Temple–Kato bounds from the top down for a quadratic-plus-quartic potential in three dimensions

A particle in three dimensions has H = −∇² + V with V = r⁴ + 4r² (ħ²/2m = 1). E₀ < E₁ < … are its levels with angular momentum ℓ = 3. Starting from a crude lower bound on E₂, enclose E₁ and then E₀.

Bounds are rounded outwards (lower ones down, upper ones up), and energy variances are rounded up. Gaps and percentages come from the rounded numbers as printed.

Writing ψ = r³Yf(r), with Y a spherical harmonic, makes f a radial function in 9 dimensions, with ∇²f = f″ + 8f′/r and weight r⁸.

The harmonic potential V₀ = 9r² has levels eₙ = 3(4n + 9). Since
  V − V₀ + 25/4 = r⁴ − 5r² + 25/4 = (r² − 5/2)² ≥ 0
min–max gives E₂ ≥ 51 − 25/4 = 179/4.

Write η for a state's mean energy and σ² for its variance. For χ = (r² − 3/2)φ with φ = e^(−3r²/2), (H − 35)χ = (r⁶ − 13r⁴/2 + 23r²/2 − 6)φ. Averaging over the normalized φ², ⟨rⁿ⁺²⟩/⟨rⁿ⟩ = (n + 9)/6, so ⟨r²⟩ = 3/2, ⟨r⁴⟩ = 11/4, ⟨r⁶⟩ = 143/24, ⟨r⁸⟩ = 715/48, ⟨r¹⁰⟩ = 12155/288 and ⟨r¹²⟩ = 230945/1728. Then
  ‖χ‖² = ⟨r⁴ − 3r² + 9/4⟩ = 11/4 − 9/2 + 9/4 = 1/2
  (χ, (H − 35)χ) = ⟨r⁸ − 8r⁶ + 85r⁴/4 − 93r²/4 + 9⟩ = 715/48 − 143/3 + 935/16 − 279/8 + 9 = −5/24
  ‖(H − 35)χ‖² = ⟨r¹² − 13r¹⁰ + 261r⁸/4 − 323r⁶/2 + 841r⁴/4 − 138r² + 36⟩ = 230945/1728 − 158015/288 + 62205/64 − 46189/48 + 9251/16 − 207 + 36 = 1603/864
so η₁ = 35 + (−5/24)/(1/2) = 415/12 and σ₁² = (1603/864)/(1/2) − (5/12)² = 191/54. As (H − E₁)(H − 179/4) ≥ 0, E₁ ≥ 415/12 − (191/54)/(179/4 − 415/12) = 75181/2196 > 34.235.

Now E₁ ≥ 34 serves in Temple's inequality for the lowest level. For f = φ = e^(−11r²/8), (H − 99/4)f = (r⁴ − 57r²/16)φ. Averaging over the normalized φ², ⟨rⁿ⁺²⟩/⟨rⁿ⟩ = 2(n + 9)/11, so ⟨r²⟩ = 18/11, ⟨r⁴⟩ = 36/11, ⟨r⁶⟩ = 936/121 and ⟨r⁸⟩ = 28080/1331. Then
  (f, (H − 99/4)f) = ⟨r⁴ − 57r²/16⟩ = 36/11 − 513/88 = −225/88
  ‖(H − 99/4)f‖² = ⟨r⁸ − 57r⁶/8 + 3249r⁴/256⟩ = 28080/1331 − 6669/121 + 29241/704 = 640305/85184
so η = 99/4 − 225/88 = 1953/88 and σ² = 640305/85184 − (225/88)² < 0.98. Thus E₀ ≥ 1953/88 − 0.98/(34 − 1953/88) > 22.110.

Since E₀ ≤ 1953/88, also (H − 1953/88)(H − E₁) ≥ 0, and χ gives Kato's E₁ ≤ 415/12 + (191/54)/(415/12 − 1953/88) < 34.869.

So 22.110 ≤ E₀ ≤ 22.194, a gap of 0.38% of the height above the bottom of the well. Numerically (uncertified) E₀ ≈ 22.1548. On the same scale the lower bound misses it by 0.20%, and the upper by 0.18%. The interval 34.235 ≤ E₁ ≤ 34.869, around the numerical 34.5591, is 5.1% of the numerical spacing.